The scattering length of the finite-range potential r⁶(1 − r) in the s wave, bounded by its Born series

In the continuum in three dimensions, H = −∇² + g v(r) (ħ = 1, mass ½), with v(r) = r⁶(1 − r) for r < 1 and v = 0 beyond. At zero energy and ℓ = 0 the radial function R approaches 1 − a/r. How tightly do N Born terms confine a at g = −46 and g = 120, and what changes with ℓ = 1?

Bounds are rounded outwards (lower ones down, upper ones up), as is the limit on the eigenvalues x, but coefficients in formulas go to the nearest. Percentages, except shares of μ, come from the printed numbers.

Expand R = Σ(−g)ⁿfₙ from the free solution f₀ = 1. Later orders are bounded and solve −fₙ₊₁″ − 2fₙ₊₁′/r = v fₙ with fₙ₊₁′(1) = −fₙ₊₁(1). Then a = m₀g − m₁g² + m₂g³ − …, with mₙ = fₙ₊₁(1).

v f₀ = r⁶ − r⁷
f₁ = 1/72 − r⁸/72 + r⁹/90
m₀ = 1/90 ≈ 0.01111111
v f₁ = r⁶/72 − r⁷/72 − r¹⁴/72 + r¹⁵/40 − r¹⁶/90
f₂ = 157/881280 − r⁸/5184 + r⁹/6480 + r¹⁶/19584 − r¹⁷/12240 + r¹⁸/30780
m₁ = 37/261630 ≈ 0.0001414211
m₂ = 3571/1977922800, m₃ ≈ 2.305147×10⁻⁸

These are moments of a positive measure μ on the eigenvalues x of the Birman–Schwinger kernel K = √v (−∇²)⁻¹ √v, and a = ∫ g dμ/(1 + gx). Here Tr K = 1/72 ≈ 0.013889, which exceeds each x, so 0 < x < 1/72. For g > −72, Jensen's inequality for dμ shows that (g/90)/(1 + 37g/2907) is below a for repulsion and above it for attraction. For x dμ it gives a ≤ g/90 − (37g²/261630)/(1 + 3571g/279720). For (1 − 72x)dμ, whose mean is (m₁ − 72m₂)/(m₀ − 72m₁) = 314/25515, it gives a ≥ (1701g/208658)/(1 + 314g/25515) + (13892g/4694805)/(1 + g/72). With m₀m₂ − m₁² ≈ 6.0402×10⁻¹¹, m₀m₃ − m₁m₂ ≈ 8.0165×10⁻¹³ and m₁m₃ − m₂² ≈ 3.8864×10⁻¹⁶, the two-point Gauss rule sharpens the first formula to (g/90 + 6.04404×10⁻⁶ g²)/(1 + 0.0132719g + 6.43425×10⁻⁶ g²). Decimals are shown rounded, while these formulas, the Born sums and the bounds use unrounded ones. The tables use such rules for N moments, fixing nodes at the ends of the range as needed (Radau, Lobatto), and gaps are relative to a as found by direct integration.

At g = −46 the sector has no bound state, since 46 < 72:
N | Born sum | lower | upper | gap
1 | −0.5111 | −1.42 | −0.51 | 74%
2 | −0.8104 | −1.34 | −1.2330 | 8.7%
3 | −0.9861 | −1.2412 | −1.236121 | 0.41%
4 | −1.089 | −1.23633 | −1.23619570 | 0.011%
Direct integration (uncertified) gives −1.23619588, so the four-term sum misses by 12% and the Gauss rule by 0.000015%.

At g = 120 the series diverges, its radius being below m₀/m₁ ≈ 78.57:
N | Born sum | lower | upper | gap
1 | 1.333 | 0.500 | 1.334 | 158%
2 | −0.7031 | 0.5275 | 0.570 | 8.0%
3 | 2.417 | 0.52812 | 0.529031 | 0.17%
4 | −2.363 | 0.52894641 | 0.528997 | 0.0096%
Direct integration (uncertified) gives 0.52894689, so the upper bound has 99% of the slack at N = 4. The hard sphere's a ≤ 1 beats the upper bound up to N = 1.

With ℓ = 1, R approaches r − a/r², R/r = Σ(−g)ⁿfₙ, f₀ = 1 and −fₙ₊₁″ − 4fₙ₊₁′/r = v fₙ with fₙ₊₁′(1) = −3fₙ₊₁(1):
v f₀ = r⁶ − r⁷
f₁ = 1/216 − r⁸/88 + r⁹/108
m₀ = 1/396 ≈ 0.002525253
v f₁ = r⁶/216 − r⁷/216 − r¹⁴/88 + 49r¹⁵/2376 − r¹⁶/108
f₂ = 307/17449344 − r⁸/19008 + r⁹/23328 + r¹⁶/26752 − 49r¹⁷/807840 + r¹⁸/40824
m₁ = 43/4740120 ≈ 9.071500×10⁻⁶
m₂ = 1811/54435538080, m₃ ≈ 1.222696×10⁻¹⁰
Now Tr K = 1/216 ≈ 0.0046296, so 0 < x < 1/216. For g > −216, 0.00201918g/(1 + 2851g/855558) + 0.000506074g/(1 + g/216) ≤ a ≤ g/396 − (43g²/4740120)/(1 + 1811g/493812). At g = −46 that is −0.139276 ≤ a ≤ −0.1392523, around the integrated −0.1392540274, a gap of 0.017% instead of 0.41%. The Gauss rule (g/396 + 1.15485×10⁻⁶ g²)/(1 + 0.00404963g + 1.37315×10⁻⁶ g²) gives a ≤ −0.1392540232. Numerically, the largest x is 1/272.0 instead of 1/78.32, and its share of μ 97% instead of 99.7%.